He⁺ in a narrow cone with a Neumann wall: Temple and Lehmann bounds

In atomic units, H = −½∇² − 2/r acts in the 3D continuum region r < 4, cos θ > √(3/5), with ∂ψ/∂r = 0 at r = 4 and ψ = 0 on the cone. Enclose E, the lowest level with the angular factor 5cos³θ − 3cos θ. Levels are counted within that sector.

Bounds, including intermediate ones, are rounded outwards (lower ones down, upper ones up). Gaps and percentages come from the printed numbers.

If E < ρ ≤ E₂, the second level, then (H − E)(H − ρ) ≥ 0. That gives Temple's E ≥ ⟨H⟩ − variance/(ρ − ⟨H⟩) whenever ⟨H⟩ < ρ. A polynomial with one node whose local energy Hψ/ψ is proved to exceed 1.43 shows that E₂ does too. Rounding down, take ρ = 1.4.

The angular factor is an eigenfunction of the angular Laplacian with eigenvalue −12. Put r = 4x and write the radial function as r³ f(x). On 0 < x < 1,
  Hf = [−x f″ − 8f′ − 16f]/(32x).
The measure is x⁸ dx, and f needs f′(1) = −3f(1). The first three basis functions are
  f₁ = 4 − 3x,  Hf₁ = −(5/4)/x + 3/2
  f₂ = 5x − 4x²,  Hf₂ = −(5/4)/x − 1/4 + 2x
  f₃ = 6x² − 5x³,  Hf₃ = −27/8 + (27/16)x + (5/2)x²
i, j | ⟨fᵢ, fⱼ⟩ | ⟨fᵢ, Hfⱼ⟩ | ⟨Hfᵢ, Hfⱼ⟩
1, 1 | 97/495 | 1/120 | 1/224
1, 2 | 2/11 | 1/99 | 341/40320
2, 2 | 73/429 | 1/72 | 3629/221760
1, 3 | 145/858 | 1/88 | 169/14080
2, 3 | 29/182 | 115/6864 | 91/3840
3, 3 | 41/273 | 337/16016 | 6451/183040

Alone, f₁ has ⟨H⟩ = 33/776 ≈ 0.04253 and variance 0.02097. Subtracting 0.02097/1.357 ≈ 0.01545 gives E ≥ 0.0270.
The 2×2 secular equation 11712ε² − 19024ε + 559 = 0 has roots 0.029936 and 1.5944 (rounded up), so E ≤ 0.029936. Lehmann's vector, which maximizes the Temple bound, is near
  f = 7f₁ − 3f₂ = 28 − 36x + 12x²,
  Hf = −5/x + 45/4 − 6x,
with ⟨H⟩ = 351/11252 ≈ 0.03119 and variance 0.002122. Subtracting 0.002122/1.369 ≈ 0.00155 gives E ≥ 0.02964.
The 3×3 secular equation ε³ − 5.49574ε² + 5.95337ε − 0.171961 ≈ 0 has roots 0.029695, 1.4376 and 4.0286 (rounded up), so E ≤ 0.029695. Lehmann's vector is near
  f = 18f₁ − 15f₂ + 4f₃ = 72 − 129x + 84x² − 20x³,
  Hf = −(15/4)/x + 69/4 − (93/4)x + 10x²,
with ⟨H⟩ = 597/20104 ≈ 0.0296956 and variance 1.379e-5. Subtracting 1.379e-5/1.370 ≈ 0.0000101 gives E ≥ 0.0296855.

More polynomials close the gap, which is given relative to Δ = E₂ − E ≈ 1.41:
functions | Ritz upper | Temple with Ritz's vector | Lehmann lower | gap/Δ | seconds
1 | 0.043 | 0.027 | 0.027 | 0.011 | 0.001
2 | 0.02994 | 0.02921 | 0.02964 | 2.1e-4 | 0.002
3 | 0.0296943 | 0.0296830 | 0.0296856 | 6.2e-6 | 0.003
4 | 0.029692316 | 0.029692246 | 0.029692264 | 3.7e-8 | 0.003

At ρ = 1.4, raising the lower bound from 0.0296856 to 0.029692264 closes 77% of the 3-function gap.

The sector's lowest level of H + g/r is concave in g, with slope ⟨1/r⟩. Local-energy bounds put it above 0.060464 at g = 0.1, above −0.001134 at g = −0.1 and below 0.029693 at g = 0. The two chords give 0.30771 ≤ ⟨1/r⟩ ≤ 0.30827.